Bose–Bose mixture on the comb at filling 1/4 + 1/4

Each site of the infinite comb (a backbone of A sites, each with one B site hanging from it) holds any number of bosons a and b, with n = n_a + n_b. An A site (1/2 of all) has 2 backbone bonds and 1 tooth bond, and a B site has 1 tooth bond.
H = −Σ_backbone K_ij − ½ Σ_tooth K_ij + Σ u_i, with K_ij = a_i†a_j + b_i†b_j + h.c. and u = 2n_a(n_a − 1) + 2n_b(n_b − 1) − n_a n_b.
Bound e, the lowest energy per site at mean density ⟨n_a⟩ = 1/4 and ⟨n_b⟩ = 1/4.

Bounds and percentage ranges are rounded outwards (lower ends down, upper ends up). Gaps and other percentages come from the printed numbers.

Anderson's bound writes H as a sum of overlapping cluster Hamiltonians h, each at least its lowest level. A chemical potential handles the density: replacing u by v = u + 1.64n shifts e by 0.82. Each h conserves N = Σ n, so small N can be diagonalized (levels at or near the minimum are rounded down, to certified floors). For the tail of large N, h is bounded by a sum of one-site floors, since ±K_ij ≤ n_i + n_j, and minimizing over the composition gives u ≥ ¾n² − 2n.
A backbone bond has h = −K₁₂ + 0.4(v₁ + v₂). On |a, b⟩, |ab, 0⟩ (symmetrized) it is [1.312, −2; −2, 0.912]. For N = 0…6 the lowest levels, with their (N_a, N_b), are 0, −0.344 (1, 0), −0.898 (1, 1), −0.796 (2, 1), −0.895 (2, 2), −0.212 (3, 2), 0.271 (3, 3). For whole n the floor is 0.3n² − 1.144n ≥ n − 3.776 on each end, so h ≥ N − 7.552, which is at least −0.552 from N = 7 on.
A tooth bond, from A to B, has h = −½K₁₂ + 0.2v₁ + v₂. On |0, ab⟩, |b, a⟩, |a, b⟩, |ab, 0⟩ it is [2.28, −1/2, −1/2, 0; −1/2, 1.968, 0, −1/2; −1/2, 0, 1.968, −1/2; 0, −1/2, −1/2, 0.456]. For N = 0…4 the lowest levels, with their (N_a, N_b), are 0, 0.159 (1, 0), 0.142 (1, 1), 0.749 (2, 1), 1.168 (2, 2). For whole n the floor is 0.15n² − 0.572n ≥ 0.6n − 2.288 on A and 0.75n² − 0.86n ≥ 0.6n − 0.71 on B, so h ≥ 0.6N − 2.998, which is at least 0.002 from N = 5 on.
So e ≥ −0.82 + 1/2 × (−0.898) + 1/2 × 0 ≥ −1.269.

For the star of bonds around an A site, let h be 0.6u + 1.01n at the centre, plus the mean of 0.4u + 0.77n − K over its 2 backbone neighbours, plus u + 1.78n − 0.5K for its tooth neighbour. For N = 0…5 the lowest levels, with their (N_a, N_b), are 0, −0.117 (1, 0), −0.3606 (1, 1), −0.317 (2, 1), −0.36 (2, 2), −0.122 (3, 2), and none is below 0.031 from there to N = 11. For whole n the floor is 0.45n² − 1.69n ≥ 0.6n − 2.82 on the centre, 0.15n² − 0.515n ≥ 0.6n − 2.06 on each of 2 tips and 0.75n² − 0.72n ≥ 0.6n − 0.57 on one tip, so h ≥ 0.6N − 7.51, which is at least −0.31 from N = 12 on. The stars add up to H with u replaced by u + 1.78n, so e ≥ −0.89 + 1/2 × (−0.3606) ≥ −1.071.

Trial states bound e from above. The best Gutzwiller product of one-site states that was found has probabilities P(0), P(1), … ≈ 0.359, 0.405, 0.201, 0.032, 0.003, <0.001, … with |⟨a⟩| = 0.64 and |⟨b⟩| = 0.64 on A, and 0.919, 0.077, 0.004, <0.001, … with |⟨a⟩| = 0.20 and |⟨b⟩| = 0.20 on B. From its unrounded amplitudes, on-site energy 0.013 and hopping −0.945 give e ≤ −0.932. Products of clusters of 2 and 1 sites, holding 1/2 of the backbone bonds, give −0.949. Matrix-product states of bond dimension 2, 4 and 8 give −0.968, −0.994 and −0.999.

In the table, a cluster's bonds first have equal weights within a class, each with its share of its ends. Then each u, n_a, n_b and bond gets its own weight. The chemical potential is optimized for every entry. Sectors up to the listed N (lower for a row's smaller clusters) are certified one by one, on symmetric states, which hold the lowest level by Perron–Frobenius. An asterisk means that the tail's floor is reached, so a higher N could do better. Gaps from the reweighted bounds to −0.999 are relative to T = 0.964, the size of the hopping energy in the matrix-product state.
clusters | sites | N ≤ | states in the largest sector | e ≥ (equal) | e ≥ (reweighted) | gap | seconds
bonds | 2, 2 | 18 | 100 | −1.269 | −1.190* | 20% | 3
pairs of adjacent bonds of one class + tooth bonds | 3, 2 | 23 | 3570 | −1.202 | −1.083* | 8.7% | 23
stars | 4 | 14 | 7400 | −1.073 | −1.071 | 7.5% | 9
sections 2 sites long | 4 | 14 | 7200 | −1.181 | −1.181 | 19% | 5

Once averaged over the lattice's symmetries, a state has the same ⟨n⟩, ⟨u⟩ and ⟨K⟩ throughout each class, and reweighting exploits that. The optimum of the equally weighted stars has these uncertified averages:
part | averages | its best share of the class's u or K
α: 1 A site of degree 3 | ⟨n⟩ = 0.88, ⟨u⟩ = −0.10 | 0.60
β: 2 A sites of degree 1 | ⟨n⟩ = 1.04, ⟨u⟩ = −0.15 | 0.40
γ: 1 B site of degree 1 | ⟨n⟩ = 0.06, ⟨u⟩ = −0.002 | 1.00
2 backbone bonds α–β | ⟨K⟩ = 1.80 | 1.00
1 tooth bond α–γ | ⟨K⟩ = 0.45 | 1.00
After reweighting, ⟨u⟩ = −0.13 on A sites, ⟨u⟩ = −0.002 on B sites, ⟨K⟩ = 1.77 on backbone bonds and ⟨K⟩ = 0.48 on tooth bonds. Leaving the weights of n or of u unoptimized gives −1.073 or −1.071. With all weights free, also making equivalent sites agree on every P(n) up to n = 4 gives −1.069. At the reweighted optimum (−1.071) the 4-site cluster has N = 2 and 4 with weights 0.56 and 0.44. Thus −1.069 ≤ e ≤ −0.999, and the Gutzwiller bound is too high by 6.9% to 15% of T.

With the hopping scaled by s, using reweighted bonds:
s | e ≥ | Gutzwiller e ≤
1/4 | −0.415 (limited by the tail) | −0.303
1/2 | −0.665 (limited by the tail) | −0.485
3/4 | −0.925 (limited by the tail) | −0.700
5/4 | −1.451 (limited by the tail) | −1.171
3/2 | −1.715 (limited by the tail) | −1.417
2 | −2.244 (limited by the tail) | −1.919
As e is concave in s, the true hopping energy at s = 1 is at least (−2.244 + 0.999)/1 = −1.245 and at most (−0.999 + 0.415)/0.75 < −0.778.